Delsarte–Yudin bounds for 13 quaternionic lines on ℍP² with the Yukawa repulsion exp(−3r)/r

N = 13 lines in quaternionic 3-space act as classical particles. Unit vectors x and y have the distance r = √(1 − |⟨x,y⟩|²). The energy E sums exp(−3r)/r over all 78 pairs, and E₀ is its minimum.

Bounds are rounded outwards (lower ones down, upper ones up). Gaps come from the printed bounds.

Write exp(−3r)/r as f(t), with t = |⟨x,y⟩|². The zonal polynomials of ℍP² are P₁ = (3t − 1)/2, P₂ = (28t² − 21t + 3)/10, P₃ = (30t³ − 36t² + 12t − 1)/5, P₄ = (99t⁴ − 165t³ + 90t² − 18t + 1)/7, … By the addition theorem, each structure factor S_k = 1 + (2/13) Σ_pairs P_k(t) is a sum of squares. For h = Σ c_k P_k,
E = 84.5 c₀ − 6.5 h(1) + Σ_pairs (f − h) + 6.5 Σ_(k≥1) c_k S_k,
so E₀ ≥ 84.5 c₀ − 6.5 h(1) if h ≤ f and c₁, c₂, … ≥ 0.

Where should h touch f? The uniform moments are ⟨t^j⟩ = 1/3, 1/7, … If S₁ to S_m vanished, a particle's 12 partners would have Σ t^j = 13⟨t^j⟩ − 1 = 10/3, 6/7, … up to j = m. Rule m, the Gauss or Radau quadrature for these sums, puts w partners at each root t of a polynomial. As f's derivatives are nonnegative, its Hermite interpolant there is an h ≤ f. Each has c_k ≥ 0, and proves E₀ ≥ 6.5 Σ w f. The last column is the rule's own 1 + Σ w P_(m+1)(t), which no real configuration can make negative. All entries are calculated from the unrounded t and w.
m | polynomial | t (w) | f(t) | lower bound | S_(m+1)
1 | 18t − 5 | 5/18 (12) | 0.09192 | 7.17003309 | 0.19
At m = 2 the rule needs w = −0.96 at t = 0. Rule 1 has S₃ = 1.5, S₄ = 1.0, S₅ = 0.85, S₆ = 1.1, S₇ = 1.0, and nothing negative up to k = 12, so by duality those degrees add nothing.

The best of 1000 numerical descents has, numerically, the same distances around every particle. Its pairs lie at t = 5/18 (×78), where f = 0.09192. Its verified energy gives 7.17003309 ≤ E₀ ≤ 7.17003310. Random positions average 10.113, so the correlation energy (the amount that the upper bound saves) is 2.943. Relative to the correlation energy, the gap is under 10⁻⁵% at degree 1.

This configuration is thus optimal to the accuracy shown. Numerically it has S₁ = 0, S₂ = 0.193, S₃ = 1.48.